Stability against breakup of a biexciton with hole mass 2 and electron masses 5 and 1 in a plane

Four point charges move in a continuous plane, with H = Σ pᵢ²/2mᵢ + Σᵢ<ⱼ qᵢqⱼ/rᵢⱼ and ħ = 1. Particles 1 to 4 have charges −1, +1, +1, −1 and masses 5, 2, 2, 1. E is the bottom of the spectrum, at zero total momentum, with identical particles symmetric in space. Labels such as 12 name groups of particles. Is there a bound state, and by how much?

All bounds are rounded outwards (lower ones down, upper ones up), with T and the required −V rounded up. Percentages come from the printed numbers and, except the first trial function's, are rounded down.

By the HVZ theorem the continuum starts at the lowest breakup into two fragments. A trial energy proves binding only against lower bounds on those. A fragment with no attraction counts as 0, and a pair with attraction −g/r and ν = 1/mᵢ + 1/mⱼ has −2g²/ν. Triples are bounded below by a verified local energy (Barta) or by their pairs. Upper bounds come from Gaussians or from their own breakups. Rounded outwards:
12, 13: g = 1, ν = 0.7, energy [−2.8572, −2.8571]
24, 34: g = 1, ν = 1.5, energy [−1.3334, −1.3333]
123: [−3.2056, −3.1826], at least 11% below its pair 12
124, 134: [−2.8660, −2.8572], not shown to be below its pair 12
234: [−1.5287, −1.5181], at least 13% below its pair 24

The breakups, up to symmetry, are:
fragments | their charges | energy
12 + 34 | 0, 0 | [−4.1906, −4.1904]
123 + 4 | +1, −1 | [−3.2056, −3.1826]
124 + 3 | −1, +1 | [−2.8660, −2.8572]
234 + 1 | +1, −1 | [−1.5287, −1.5181]
14 + 23 | −2, +2 | 0
The lowest is 12 + 34.

A first trial function is exp(−Σ aᵢⱼrᵢⱼ²), with a₁₂ = a₁₃ = 1.4, a₂₄ = a₃₄ = 0.29 and the rest zero. Its kinetic energy is Σaν ≈ (2 × 1.4 × 0.7 + 2 × 0.29 × 1.5) ≈ 2.83. Each ⟨1/r⟩ is √(2π/Ω), where Ω is the pair's resistance in a network of conductances aᵢⱼ: Ω₁₂ = Ω₁₃ = 0.6530, Ω₁₄ = 2.081, Ω₂₃ = 1.183, Ω₂₄ = Ω₃₄ = 2.020. The potential energy is −2 × 3.102 + 1.738 + 2.305 − 2 × 1.764 ≈ −5.69. The total, about −2.86, is 32% short of −4.1906.

Sums of such Gaussians, symmetrized and with every aᵢⱼ locally optimized as a random search adds terms, under a growing cap on their widths, give in ball arithmetic the upper bounds U. Margins are relative, and rounded down.
Gaussians | U | margin below −4.1906 | seconds
1 | −3.46 | −17.5% | 0.02
3 | −4.18 | −0.253% | 0.07
8 | −4.48 | 6.90% | 0.2
20 | −4.5768 | 9.21% | 0.7
60 | −4.5972 | 9.70% | 2.1
200 | −4.5990 | 9.74% | 8.6

U first passes −4.1906 with eight Gaussians. The system is bound, by at least 0.408. A separate splitting of H into triples gives E ≥ −5.299, so the binding energy is at most 1.11.

In the last trial state (⟨1/r⟩ is rounded so as to raise the energy, and ⟨r⟩ is uncertified):
pairs | qᵢqⱼ | ⟨1/r⟩ | ⟨r⟩ | ⟨r⟩ of the pair alone
12, 13 | −1 | 4.1326 | 0.556 | 0.350
14 | +1 | 1.6493 | 0.957 | –
23 | +1 | 1.8809 | 0.840 | –
24, 34 | −1 | 2.2314 | 0.864 | 0.750
Its potential energy is thus V ≤ −9.1978, and its kinetic energy is found to be T ≤ 4.5434/m₁ + 2.7160/m₂ + 2.7160/m₃ + 0.97445/m₄. For other masses the same state, best dilated, gives E ≤ −V²/(4T). That proves binding if it's below each breakup whose fragments don't have opposite charges, since a 1/r tail binds any that do. For example:
change | T | E ≤ | those breakups ≥ | verdict
m₁ × 0.8 | 4.8263 | −4.382 | −4.000 (12 + 34) | bound
m₁ × 1.25 | 4.4174 | −4.787 | −4.364 (12 + 34) | bound
m₂ × 0.8 | 4.9387 | −4.282 | −4.088 (13 + 24) | bound
m₂ × 1.25 | 4.3276 | −4.887 | −4.667 (12 + 34) | bound
m₄ × 0.8 | 4.8428 | −4.367 | −4.000 (12 + 34) | bound
m₄ × 1.25 | 4.4043 | −4.802 | −4.396 (12 + 34) | bound
m₂ and m₃ × 0.8 | 5.2782 | −4.007 | −3.656 (12 + 34) | bound
m₂ and m₃ × 1.25 | 4.0560 | −5.214 | −4.762 (12 + 34) | bound
At the original masses it's enough that −V ≥ 8.7803 > √(4 × 4.5992 × 4.1906). The repulsions add up to at most 3.531 and can only raise thresholds, so they could all be 11% stronger.